Local energies for the Bose–Hubbard model on two triangles that share a side

The bonds ⟨ij⟩ are 1–2, 1–3, 2–3, 2–4, 3–4. N bosons have H = −Σ t(bᵢ†bⱼ + bⱼ†bᵢ) + Σ U nᵢ(nᵢ − 1)/2. Enclose the lowest eigenvalue E₀ for
  (a) N = 3; t = 1; U = −2
  (b) N = 3; t = 2 on 2–3 and 3 elsewhere; U = 20 on sites 1, 4 and 3 elsewhere
  (c) N = 3; t = 2; U = 3

Bounds are rounded outwards (lower ones down, upper ones up). Percentages come from the rounded numbers as printed.

(a) Use the symmetric wavefunction ψ of the N positions, labelled by the sites' occupations. A hop from a site with n bosons then carries a factor n. No off-diagonal element is positive, so by Perron–Frobenius some ground state is nonnegative and has every symmetry. Up to the site permutations (1 4) and (2 3), the amplitudes (with their weights) are ψ₁ on 3000 (2), ψ₂ on 2100 (12), ψ₃ on 2001 (6), ψ₄ on 1200 (12), ψ₅ on 1110 (12), ψ₆ on 1101 (12), ψ₇ on 0300 (2), ψ₈ on 0210 (6). The weight w counts the configurations that share an amplitude, times N!/Π nᵢ!. H is symmetric for the squared norm Σ wψ², and ⟨H⟩ = Σ wψ(Hψ)/Σ wψ². On the amplitudes, H acts as
  (Hψ)₁ = −6ψ₁ − 6ψ₂
  (Hψ)₂ = −ψ₁ − 3ψ₂ − ψ₃ − 2ψ₄ − 2ψ₅
  (Hψ)₃ = −2ψ₂ − 2ψ₃ − 4ψ₆
  (Hψ)₄ = −2ψ₂ − 2ψ₄ − 2ψ₅ − 2ψ₆ − ψ₇ − ψ₈
  (Hψ)₅ = −2ψ₂ − 2ψ₄ − 2ψ₆ − 2ψ₈
  (Hψ)₆ = −2ψ₃ − 2ψ₄ − 2ψ₅ − ψ₆
  (Hψ)₇ = −6ψ₄ − 6ψ₇ − 3ψ₈
  (Hψ)₈ = −2ψ₄ − 4ψ₅ − ψ₇ − 4ψ₈
The row sums are −12, −9, −8, −10, −8, −7, −15, −11, so E₀ ≥ −15 (Gershgorin).

For any positive ψ, the lowest level is a weighted average of the entry-by-entry ratios Hψ/ψ, as the overlap of ψ with that nonnegative ground state shows. So the least ratio is a lower bound (Barta), while ⟨H⟩ is an upper bound. ψ = (3, 2, 2, 3, 2, 2, 6, 3) gives Hψ = (−30, −21, −16, −27, −20, −16, −63, −32), with ratios of about −10, −10.5, −8, −9, −10, −8, −10.5, −10.67. The least gives E₀ ≥ −32/3 ≥ −10.6667, and ⟨H⟩ = (−180 − 504 − 192 − 972 − 480 − 384 − 756 − 576)/(18 + 48 + 24 + 108 + 48 + 48 + 72 + 54) = −337/35 ≤ −9.6285.

ψ = (5, 3, 2, 4, 3, 2, 10, 5) gives Hψ = (−48, −30, −18, −39, −28, −20, −99, −50), with ratios of about −9.6, −10, −9, −9.75, −9.33, −10, −9.9, −10. The least gives E₀ ≥ −10, and ⟨H⟩ = (−480 − 1080 − 216 − 1872 − 1008 − 480 − 1980 − 1500)/(50 + 108 + 24 + 192 + 108 + 48 + 200 + 150) = −1077/110 ≤ −9.7909.

Hence −10 ≤ E₀ ≤ −9.7909, a gap of 5.5% of the trial energy's depth below the best unsymmetrized configuration (at −6). Numerically (uncertified) E₀ ≈ −9.7980, so the lower bound has 97% of the slack.

(b) Now
  (Hψ)₁ = 60ψ₁ − 18ψ₂
  (Hψ)₂ = −3ψ₁ + 18ψ₂ − 3ψ₃ − 6ψ₄ − 6ψ₅
  (Hψ)₃ = −6ψ₂ + 20ψ₃ − 12ψ₆
  (Hψ)₄ = −6ψ₂ + 3ψ₄ − 4ψ₅ − 6ψ₆ − 3ψ₇ − 3ψ₈
  (Hψ)₅ = −6ψ₂ − 4ψ₄ − 6ψ₆ − 6ψ₈
  (Hψ)₆ = −6ψ₃ − 6ψ₄ − 6ψ₅ − 2ψ₆
  (Hψ)₇ = −18ψ₄ + 9ψ₇ − 6ψ₈
  (Hψ)₈ = −6ψ₄ − 12ψ₅ − 2ψ₇ − ψ₈
The row sums are 42, 0, 2, −19, −22, −20, −15, −21, so E₀ ≥ −22.

ψ = (1, 2, 2, 4, 5, 4, 4, 6) gives Hψ = (24, −27, −20, −74, −88, −74, −72, −98), with ratios of about 24, −13.5, −10, −18.5, −17.6, −18.5, −18, −16.33. The least gives E₀ ≥ −37/2 = −18.5, and ⟨H⟩ = (48 − 648 − 240 − 3552 − 5280 − 3552 − 576 − 3528)/(2 + 48 + 24 + 192 + 300 + 192 + 32 + 216) = −8664/503 ≤ −17.2246.

ψ = (2, 5, 5, 12, 14, 12, 12, 16) gives Hψ = (30, −87, −74, −206, −246, −210, −204, −280), with ratios of about 15, −17.4, −14.8, −17.17, −17.57, −17.5, −17, −17.5. The least gives E₀ ≥ −123/7 ≥ −17.5715, and ⟨H⟩ = (120 − 5220 − 2220 − 29664 − 41328 − 30240 − 4896 − 26880)/(8 + 300 + 150 + 1728 + 2352 + 1728 + 288 + 1536) ≤ −17.3458.

Hence −17.5715 ≤ E₀ ≤ −17.3458, a gap of 1.3% of the trial energy's depth below the best unsymmetrized configuration (at 0). Numerically E₀ ≈ −17.3646, so the lower bound has 92% of the slack.

(c) Now
  (Hψ)₁ = 9ψ₁ − 12ψ₂
  (Hψ)₂ = −2ψ₁ + ψ₂ − 2ψ₃ − 4ψ₄ − 4ψ₅
  (Hψ)₃ = −4ψ₂ + 3ψ₃ − 8ψ₆
  (Hψ)₄ = −4ψ₂ + 3ψ₄ − 4ψ₅ − 4ψ₆ − 2ψ₇ − 2ψ₈
  (Hψ)₅ = −4ψ₂ − 4ψ₄ − 4ψ₆ − 4ψ₈
  (Hψ)₆ = −4ψ₃ − 4ψ₄ − 4ψ₅ − 2ψ₆
  (Hψ)₇ = −12ψ₄ + 9ψ₇ − 6ψ₈
  (Hψ)₈ = −4ψ₄ − 8ψ₅ − 2ψ₇ − ψ₈
The row sums are −3, −11, −9, −13, −16, −14, −9, −15, so E₀ ≥ −16.

ψ = (3, 4, 4, 5, 6, 5, 5, 6) gives Hψ = (−21, −54, −44, −67, −80, −70, −51, −84), with ratios of about −7, −13.5, −11, −13.4, −13.33, −14, −10.2, −14. The least gives E₀ ≥ −14, and ⟨H⟩ = (−126 − 2592 − 1056 − 4020 − 5760 − 4200 − 510 − 3024)/(18 + 192 + 96 + 300 + 432 + 300 + 50 + 216) = −5322/401 ≤ −13.2718.

ψ = (4, 7, 6, 9, 11, 9, 8, 12) gives Hψ = (−48, −93, −82, −121, −148, −122, −108, −152), with ratios of about −12, −13.29, −13.67, −13.44, −13.45, −13.56, −13.5, −12.67. The least gives E₀ ≥ −41/3 ≥ −13.6667, and ⟨H⟩ = (−384 − 7812 − 2952 − 13068 − 19536 − 13176 − 1728 − 10944)/(32 + 588 + 216 + 972 + 1452 + 972 + 128 + 864) = −8700/653 ≤ −13.3231.

Hence −13.6667 ≤ E₀ ≤ −13.3231, a gap of 2.6% of the trial energy's depth below the best unsymmetrized configuration (at 0). Numerically E₀ ≈ −13.3315, so the lower bound has 98% of the slack.